The occupation of π₅ in tropone from density matrices under an energy cap

Tropone, C₇H₆O, is the planar ring C(O)–CH–CH–CH–CH–CH–CH, numbered 1 to 7 in that order, with O8 on C1. The ring atoms lie on a circle in the yz plane, with z pointing from its centre to C1 and numbers increasing from +z towards +y, and outside bonds are radial. Its bonds, and their symmetric copies, are C1–C2 = 1.47, C2–C3 = 1.37, C3–C4 = 1.43, C4–C5 = 1.37, C1–O8 = 1.24 and C–H = 1.09 Å. Ĥ is the Coulomb Hamiltonian of 8 π electrons (48 more are frozen) in 8 orbitals: π₁² π₂² π₃² π₄² of Hartree–Fock (RHF) in cc-pVDZ, and the 4 virtual π combinations closest to the STO-3G space. Its rounded integrals define a finite-basis problem, not the continuum one. Energies are in mEh, with totals counted from E(RHF) = −343.411 Eh. The Fock levels are π₁ −544 (31% on C1), π₂ −470 (24% each on C4 and C5), π₃ −402 (27% each on C3 and C6), π₄ −313, π₅ 132 (23% each on C2 and C7), π₆ 164 (27% on C1), π₇ 397 (26% each on C4 and C5) and π₈ 412 (34% on C1). Percentages are uncertified weights of orbitals on atoms and, below, of vectors in excitations i → a of the RHF determinant (only the largest are listed).

ψ is the lowest of 900 ¹A₁ states (in C₂v), and A is the occupation of π₅, the number of electrons in that orbital. Operators are projected on these states. Enclose ⟨A⟩ in ψ by semidefinite programs over the 583 elements of the one- and two-electron density matrices, given the electron number N, the spin S and an upper bound U on the energy. Bounds are rounded outwards. Widths are taken from the printed bounds; other table entries, intermediate steps and diagnostics use unrounded values.

The one-electron matrix of A has the rounded eigenvalues 0 (×7), 1. Filling the unrounded ones from either end with 4 pairs gives A₋ = 0 ≤ A ≤ A₊ = 2. Every state has ⟨O†O⟩ ≥ 0 for O ~ aa (D), a†a† (Q) and a†a (G), and ⟨O†O + OO†⟩ ≥ 0 for aaa (T1) and a†aa (T2). For O ~ a†a that keep its spin and spatial symmetry, the eigenstate ψ also obeys 13 Brillouin equations ⟨[Ĥ, O]⟩ = 0 (B) and, being the lowest, stability, ⟨[O†, [Ĥ, O]]⟩ ≥ 0 (St). So ⟨A⟩ lies between the extremes of A over all density matrices that pass these tests and have ⟨Ĥ⟩ ≤ U; no gap is needed. With U = −100.50, from full CI, verified dual solutions give these intervals, whose widths are in units of 0.110, the distance from RHF's 0 to the uncertified true 0.110:
conditions | largest block | seconds | energy ≥ | ⟨A⟩ | width
D and occupations ≤ 2 | 21 | 0.76 | −2212 | [A₋, A₊] | 18
DQ | 21 | 1.4 | −977 | [A₋, 1.90] | 17
DQG | 34 | 2.6 | −115 | [0.02, 0.32] | 2.7
DQG + B | 34 | 2.7 | −115 | [0.02, 0.32] | 2.7
DQG + T1 + T2 | 260 | 110 | −100.99 | [0.089, 0.138] | 0.45
DQG + T1 + T2 + B | 260 | 110 | −100.99 | [0.089, 0.138] | 0.45

B removes under 3% of the DQG width. It cannot raise the energy bound, since the relaxed set is closed under orbital rotations. T1 and T2 take the distance from that bound to U from 14.5 to 0.49, for which a square-root law predicts a width of 0.3×√(0.49/14.5) ≈ 0.055; it is 0.049. Keeping occupations between 0 and 2, DQG + B gives [0.01, 0.41] without D, [0.02, 0.38] without Q and [A₋, 1.90] without G.

On states of this N and S, with the squares O†O sorted by O's spin, the DQG certificates read, with rounded multipliers, A − 0.02 ⪰ 0.00195(U − Ĥ) + squares, whose mean in ψ includes 31% from singlet G, 26% from triplet G and 19% from triplet D; and 0.32 − A ⪰ 0.00866(U − Ĥ) + squares, whose mean in ψ includes 37% from singlet G, 23% from triplet G and 22% from singlet D. DQG's extreme one-electron density matrices (uncertified) differ most in:
element | of A | at the minimum | in ψ | at the maximum
π₅ | 1 | 0.028 | 0.110 | 0.316
π₄ | 0 | 1.944 | 1.890 | 1.710
π₃ | 0 | 1.956 | 1.927 | 1.886
π₃–π₅ | 0 | 0.002 | 0.027 | −0.035
The minimum has |⟨[Ĥ, O]⟩| = 1.7 for the rotation of π₃ into π₅, and a violated doublet T2 condition, led by a†(π₅) a(π₇) a(π₄). The maximum has |⟨[Ĥ, O]⟩| = 8.1 for the rotation of π₃ into π₅, and a violated doublet T2 condition, led by a†(π₄) a(π₅) a(π₄).

Looser caps give these intervals, beside the extremes over genuine states under the same cap:
cap U | all ¹A₁ states (uncertified) | DQG | DQG + B | DQG + B + St
none | – | [A₋, A₊] | [A₋, A₊] | [A₋, A₊]
0 (RHF) | [0.00, 0.80] | [A₋, 0.93] | [A₋, 0.93] | [A₋, 0.93]
−91.3 (CISD) | [0.03, 0.24] | [0.01, 0.39] | [0.01, 0.39] | [0.01, 0.39]
−100.50 (full CI) | [0.1089, 0.1120] | [0.02, 0.32] | [0.02, 0.32] | [0.02, 0.32]